Uncertainty principles compared for a Coulomb-plus-quadratic potential on the half-line

A particle on the half-line x > 0, with ψ(0) = 0, has H = −d²/dx² + V with V = x² − 1/x (ħ²/2m = 1). E₀ is its lowest energy. Find which inequalities for the kinetic energy T bound E₀, and how well.

Bounds are rounded outwards (lower ones down, upper ones up). Gaps and percentages come from the rounded numbers as printed.

Writing ψ = xf(x) makes f a radial function in 3 dimensions, with ∇²f = f″ + 2f′/x and weight x².

The radial field x^q has divergence (q + 2)x^(q − 1), so Cauchy–Schwarz gives 4T⟨x^(2q)⟩ ≥ (q + 2)²⟨x^(q − 1)⟩². The power means ⟨x^k⟩^(1/k) grow with k.

Hardy, q = −1. T ≥ (1/4)⟨1/x²⟩, so H ≥ U = x² − 1/x + 1/(4x²), and
  x²(U + 13/16) = x⁴ + 13x²/16 − x + 1/4 = x(x − 1/2)²(x + 1) + (25/16)(x − 2/5)² ≥ 0
gives E₀ ≥ −13/16 > −0.813.

Coulomb, q = 0. With s = 1/⟨1/x⟩, T ≥ 1/s², while ⟨x²⟩ ≥ s² and ⟨1/x⟩ = 1/s. So ⟨H⟩ ≥ F = s² − 1/s + 1/s², and
  s²(F − 37/40) = s⁴ − 37s²/40 − s + 1 = (s² − 3/4)² + (4/7)(s − 7/8)² + s²/280 ≥ 0
gives E₀ ≥ 37/40 = 0.925.

Heisenberg, q = 1. With s = √⟨x²⟩, T ≥ 9/(4s²). But ⟨1/x⟩ ≥ 1/s points the wrong way for −1/x, so the minimum of s² − 1/s + 9/(4s²), about 2.154, is not shown to be a bound. Numerically it lies above E₀.

Sharing T. A share α holds off the attraction, as αT − ⟨1/x⟩ ≥ −1/(4α) by q = 0, and the rest uses q = 1, with s = √⟨x²⟩ and T ≥ 9/(4s²). The best share is near 0.36. For α = 1/3 the rest is at least F = s² + 3/(2s²), and
  s²(F − 61/25) = s⁴ − 61s²/25 + 3/2 = (s² − 61/50)² + 29/2500 ≥ 0
gives E₀ ≥ −3/4 + 61/25 = 169/100 = 1.69.

Upper bound. The mean energy of any trial state is at least E₀. The state f = e^(−a²x²/2) has ⟨xⁿ⁺²⟩/⟨xⁿ⟩ = (n + 3)/(2a²) and ⟨x⟩ = 2/(√π·a), and kinetic energy 3a²/2. So ⟨H⟩ = 3a²/2 + 3/(2a²) − 2a/√π, which has a minimum near a = 1.11, and a = 9/8 gives E₀ ≤ 243/128 + 32/27 − 9/(4√π) < 1.815.

So 1.690 ≤ E₀ ≤ 1.815, a gap of 6.6% of the kinetic energy (1.88). Numerically (uncertified) E₀ ≈ 1.7852. On the same scale the lower bounds −0.813, 0.925 and 1.690 miss it by 138%, 46% and 5.1%, and the upper by 1.6%.